Contact forces on a line: energy bounds for ABCD with masses 6 : 1 : 1 : 1

Particles on a continuous line, at zero total momentum, have H = Σpᵢ²/2mᵢ − Σgᵢⱼ δ(xᵢ − xⱼ), with ħ = 1, masses m_A = 6, m_B = 1, m_C = 1 and m_D = 1, and couplings g_AB = 4, g_AC = 2, g_AD = 1, g_BC = 2, g_BD = 2 and g_CD = 1. Bound the bottom E of the spectrum of ABCD, and test its stability.

Bounds given as decimals are rounded outwards (lower ones down, upper ones up), and decimal values of ε down. Percentages come from the printed numbers.

Pairs. If the kinetic energy is shared out as Σaᵢⱼpᵢⱼ², with pᵢⱼ conjugate to xᵢ − xⱼ, each attractive pair contributes at least −g²/4a. With μ the reduced mass, the naive a = 1/(6μ) drops the pairs' overall motion, and Hall and Post's a = (mᵢ + mⱼ)/(2μΣm) does not. Their optimized version also mixes spectators' momenta into each pᵢⱼ (particles are numbered alphabetically). Percentages are gaps to the best upper bound, relative to its size.
The attractive pairs AB, AC, AD, BC, BD and CD get a = (7/36, 7/36, 7/36, 1/3, 1/3, 1/3) and E ≥ −144/7 − 36/7 − 9/7 − 3 − 3 − 3/4 = −135/4 (112%), or a = (49/108, 49/108, 49/108, 2/9, 2/9, 2/9) and E ≥ −432/49 − 108/49 − 27/49 − 9/2 − 9/2 − 9/8 = −1215/56 (36%). With p₁₂ = (p₁ − p₂)/2 + (19/74)p₃ + (17/74)p₄, p₁₃ = (p₁ − p₃)/2 + (4/11)p₂ + (41/132)p₄, p₁₄ = (p₁ − p₄)/2 + (73/186)p₂ + (34/93)p₃, p₂₃ = (p₂ − p₃)/2 + (29/170)p₁ + (12/85)p₄, p₂₄ = (p₂ − p₄)/2 + (14/55)p₁ + (49/220)p₃ and p₃₄ = (p₃ − p₄)/2 + (27/268)p₁ + (25/268)p₂, the shares can be a = (0.5068, 0.3379, 0.1970, 0.3835, 0.4369, 0.2440), rounded down, and E ≥ −18.05 (13%).

Orderings. Cut space into the orderings of the particles, and split each contact's g into shares y and y′ for the two orderings that meet there. In one ordering, give the particles numbers u that step up by y from left to right. Completing the squares |∂ᵢΨ + 2mᵢuᵢΨ|², with Σmu shifted to 0, absorbs those shares and leaves the energy ε = −2[Σmu² − (Σmu)²/Σm], so E ≥ min ε. One choice is y = g/2. Another is Barta's, 2mᵢuᵢ = −∂ᵢ ln ψ for ψ = exp(−Σκᵢⱼ|xᵢ − xⱼ|) with κ = μg, and then ε is ψ's local energy. Mirror images are counted together.
Here κ = 24/7 (AB), 12/7 (AC), 6/7 (AD), 1 (BC), 1 (BD) and 1/2 (CD).
ordering | ε for y = g/2 | 2mu from ψ | its ε
ABCD | −310/9 | −6, 10/7, 31/14, 33/14 | −37/4
ABDC | −310/9 | −6, 10/7, 19/14, 45/14 | −283/28
ACBD | −20 | −6, 3/14, 24/7, 33/14 | −327/28
ACDB | −121/9 | −6, 3/14, 5/14, 38/7 | −499/28
ADBC | −13 | −6, −9/14, 24/7, 45/14 | −57/4
ADCB | −70/9 | −6, −9/14, 17/14, 38/7 | −523/28
BACD | −130/9 | −38/7, 6/7, 31/14, 33/14 | −20.03
BADC | −94/9 | −38/7, 6/7, 19/14, 45/14 | −20.89
BCAD | −82/9 | −38/7, −17/14, 30/7, 33/14 | −19.79
BDAC | −61/9 | −38/7, −5/14, 18/7, 45/14 | −20.52
CABD | −220/9 | −45/14, −18/7, 24/7, 33/14 | −14.38
CBAD | −22 | −45/14, −24/7, 30/7, 33/14 | −15.36
Halving is limited by ABCD, where u = (0, 2, 3, 7/2) and E ≥ −2[101/4 − (17/2)²/9] = −310/9 (116%). Barta's choice is limited by BADC, and gives E ≥ −20.89 (31%).

Best shares. Maximizing min ε, with y + y′ ≥ g at each contact, is a convex problem, whose solution is rounded here. The last column compares its multipliers with the orderings' probabilities in the best one-term trial state, each rounded so that they add up to 1.
ordering | y | ε | probability
ABCD | 1.71, 0.33, 0.17 | −16.05 | 0.072 / 0.088
ABDC | 1.68, −0.02, 0.83 | −16.01 | 0.060 / 0.070
ACBD | 0.72, 1.67, −0.16 | −16.07 | 0.061 / 0.072
ACDB | 0.76, 0.1, 2.16 | −16.10 | 0.040 / 0.038
ADBC | 0.19, 2.02, 0.17 | −16.10 | 0.049 / 0.052
ADCB | 0.23, 0.9, 1.83 | −16.04 | 0.036 / 0.034
BACD | 2.29, 1.1, 0.15 | −16.04 | 0.124 / 0.117
BADC | 2.32, 0.65, 0.85 | −16.11 | 0.102 / 0.092
BCAD | 1.85, 0.9, 0.77 | −16.09 | 0.097 / 0.087
BDAC | 2.24, 0.35, 1.24 | −16.10 | 0.087 / 0.075
CABD | 1.28, 2, −0.24 | −16.11 | 0.140 / 0.144
CBAD | 0.15, 2, 0.81 | −16.08 | 0.132 / 0.131
So E ≥ −16.11, and with six decimals in y, E ≥ −16.08 (0.94%, 0.09 s).

Upper bounds. The state exp(−Σ c × gap between neighbours) is continuous if each rate c depends only on the two groups that the gap separates, and an ordering then has weight Π1/c, as does its mirror image.
Barta's ψ has c = 6 (A|BCD), 38/7 (B|ACD), 45/14 (C|ABD), 33/14 (D|ABC), 32/7 (AB|CD), 81/14 (AC|BD) and 93/14 (AD|BC), and the weighted mean of its unrounded ε gives E ≤ −15.69. Rates (6.6, 5, 3.3, 2.6, 4.9, 6, 6.6) give −15.86, and a sum of six such terms gives −15.93 (2.9 s).

Result. The same method bounds the fragments, whose energies are the break-up thresholds. For the whole cluster, −16.08 ≤ E ≤ −15.93. The thresholds obey E(ABC) ≥ −11.76, E(ABD) ≥ −9.75, E(CD) + E(AB) ≥ −7.11 and E(ACD) ≥ −2.94, and the rest are no lower than the last, so ABCD is stable by at least 4.1.